Young-diagram inequalities for an SU(3) branched chain with four sites and one pendant site per cell

For each n ∈ ℤ, the sites aₙ, bₙ, cₙ and dₙ have three states (colours), P swaps two sites, and

H = Σₙ [P(aₙ, bₙ) + P(aₙ, cₙ) + P(cₙ, aₙ₊₁) + P(bₙ, dₙ)].

Bound the ground-state energy per cell, e, in exact rationals.

Bounds and percentage ranges are rounded outwards (lower ends down, upper ends up), but values after ≈ are rounded to the nearest. The gap and percentages come from the printed bounds.

Averaged over n, let x = ⟨P(aₙ, bₙ)⟩, y = ⟨P(aₙ, cₙ) + P(cₙ, aₙ₊₁)⟩/2 and z = ⟨P(bₙ, dₙ)⟩, so that e = x + 2y + z. A block here is two groups of sites, with one coupling inside each and one between them. The sum P(A) of all swaps in a group equals Σ(column − row) over the boxes of its Young diagram, which has at most three rows and is written by row lengths. The swaps across are P(A; B) = P(A ∪ B) − P(A) − P(B), and α⊗β → γ gives the diagrams of A, B and A ∪ B. A block's lowest level, averaged over its images under the lattice's symmetries, is a linear inequality on the means, and a linear program combines these.

Single bonds give x ≥ −1, y ≥ −1 and z ≥ −1, so e ≥ −1 − 2 − 1 = −4. Such blocks of three gain nothing in x, y and z alone.

Blocks of four sites:
- P(c₁, b₂, c₂; a₂) is least for [21]⊗[1] → [211], at −2 − 0 = −2, so x + 2y ≥ −2 (the last optimum had −3).
Then e = (x + 2y) + z ≥ −2 − 1 = −3. An optimal point is x = −1, y = −1/2, z = −1. Such blocks of five or six gain nothing in x, y and z alone.

Bring in the uncoupled p = ⟨P(bₙ, cₙ) + P(cₙ, bₙ₊₁)⟩/2, q = ⟨P(cₙ, dₙ) + P(cₙ, dₙ₊₁)⟩/2, r = ⟨P(aₙ, dₙ)⟩ and t = ⟨P(cₙ, cₙ₊₁)⟩, which must cancel in the end:
- 3P(c₁, c₂, d₂; a₂, b₂) + P(c₁, c₂, d₂) + 3P(a₂, b₂) is least for [21]⊗[11] → [221], at 3(−2 − 0 + 1) + 0 + 3×(−1) = −6, tied with [21]⊗[2] → [221] and [3]⊗[11] → [311], so 3x + 6y + 3z + 6p + 2q + 3r + t ≥ −6.
- 3P(c₁, b₂, c₂; a₂) − P(c₁, b₂, c₂) is least for [21]⊗[1] → [211], at 3(−2 − 0) − 0 = −6, tied with [3]⊗[1] → [31], so 3x + 6y − 2p − t ≥ −6.
- 2P(a₁, d₁; b₁) − P(a₁, d₁) is least for [11]⊗[1] → [111], at 2(−3 + 1) − (−1) = −3, tied with [2]⊗[1] → [21], so 2x + 2z − r ≥ −3.
- −3P(c₁, a₂, c₂; d₂) + P(c₁, a₂, c₂) is least for [111]⊗[1] → [211], at −3(−2 + 3) + (−3) = −6, tied with [21]⊗[1] → [31] and [3]⊗[1] → [4], so 2y − 6q − 3r + t ≥ −6.
- P(a₁, a₂, c₂; c₁) is least for [21]⊗[1] → [211], at −2 − 0 = −2, so 2y + t ≥ −2.
- 2P(c₁, c₂; a₂) − P(c₁, c₂) is least for [11]⊗[1] → [111], at 2(−3 + 1) − (−1) = −3, tied with [2]⊗[1] → [21], so 4y − t ≥ −3.
Then e = (1/16)(3x + 6y + 3z + 6p + 2q + 3r + t) + (3/16)(3x + 6y − 2p − t) + (1/8)(2x + 2z − r) + (1/48)(2y − 6q − 3r + t) + (7/48)(2y + t) + (1/24)(4y − t) + (9/16)z ≥ −3/8 − 9/8 − 3/8 − 1/8 − 7/24 − 1/8 − 9/16 = −143/48 ≈ −2.9792. An optimal point is x = −5/16, y = −5/6, z = −1, p = 19/96, q = 23/48, r = 3/8, t = −1/3.

All two-group blocks of up to six among seven consecutive sites (ordered a₁, b₁, c₁, d₁, a₂, …), with 18 unknowns, give e ≥ −2.9305 from 10 inequalities, a separate certificate that is not printed. The uncoupled p, q, r and t were picked with hindsight, by trying subsets of the means in this program's certificate.

From above, take products of antisymmetrized blocks. A swap is −1 inside one, and between blocks its mean is the chance of equal colours. Periods of 1, 2 and 3 cells were searched.
- Single sites, repeated every cell: give colour 1 to a₁, d₁ and colour 2 to b₁, c₁. Then x = 0, y = 0 and z = 0, so e ≤ 0.
- Pairs, repeated every two cells: antisymmetrize a₁c₁ in colours {1, 2}, b₁d₁ in colours {1, 3}, a₂c₂ in colours {1, 3} and b₂d₂ in colours {1, 2}. Then x = 1/4, y = (−2×1 + 2×1/4)/4 = −3/8 and z = −1, so e ≤ −3/2 = −1.5.
- Up to three sites, repeated every two cells: antisymmetrize a₁b₁d₁ in a singlet, c₁a₂c₂ in a singlet and b₂d₂ in colours {1, 2}. Then x = (−1 + 1/3)/2 = −1/3, y = (2×1/3 − 2×1)/4 = −1/3 and z = −1, so e ≤ −2.

Numerically, weighted clusters of 9 sites certify e ≥ −2.670 (0.7 s for the best cluster tried), and a matrix-product state of bond dimension 32 certifies e ≤ −2.543 (3 s). The gap between the rational bounds −2.9305 (from all two-group blocks) and −2 is 0.931, about 24% of the best upper bound's depth below the infinite-temperature energy of 4/3. By the numerical bounds, the rational lower bound's own error is 27 to 42% of that gap.

The matrix-product state has x = −0.482, y = −0.562, z = −0.937, p = 0.381, q = 0.495, r = −0.083 and t = −0.015 (uncertified). Its excess over −143/48, which includes its own error, is the sum of each inequality's slack times its multiplier:

inequality | slack | multiplier | product
3x + 6y + 3z + 6p + 2q + 3r + t ≥ −6 | 1.383 | 1/16 | 0.086
3x + 6y − 2p − t ≥ −6 | 0.435 | 3/16 | 0.082
2x + 2z − r ≥ −3 | 0.245 | 1/8 | 0.031
2y − 6q − 3r + t ≥ −6 | 2.140 | 1/48 | 0.045
2y + t ≥ −2 | 0.861 | 7/48 | 0.126
4y − t ≥ −3 | 0.767 | 1/24 | 0.032
z ≥ −1 | 0.063 | 9/16 | 0.035

These products, from the rounded means, add up to 0.437.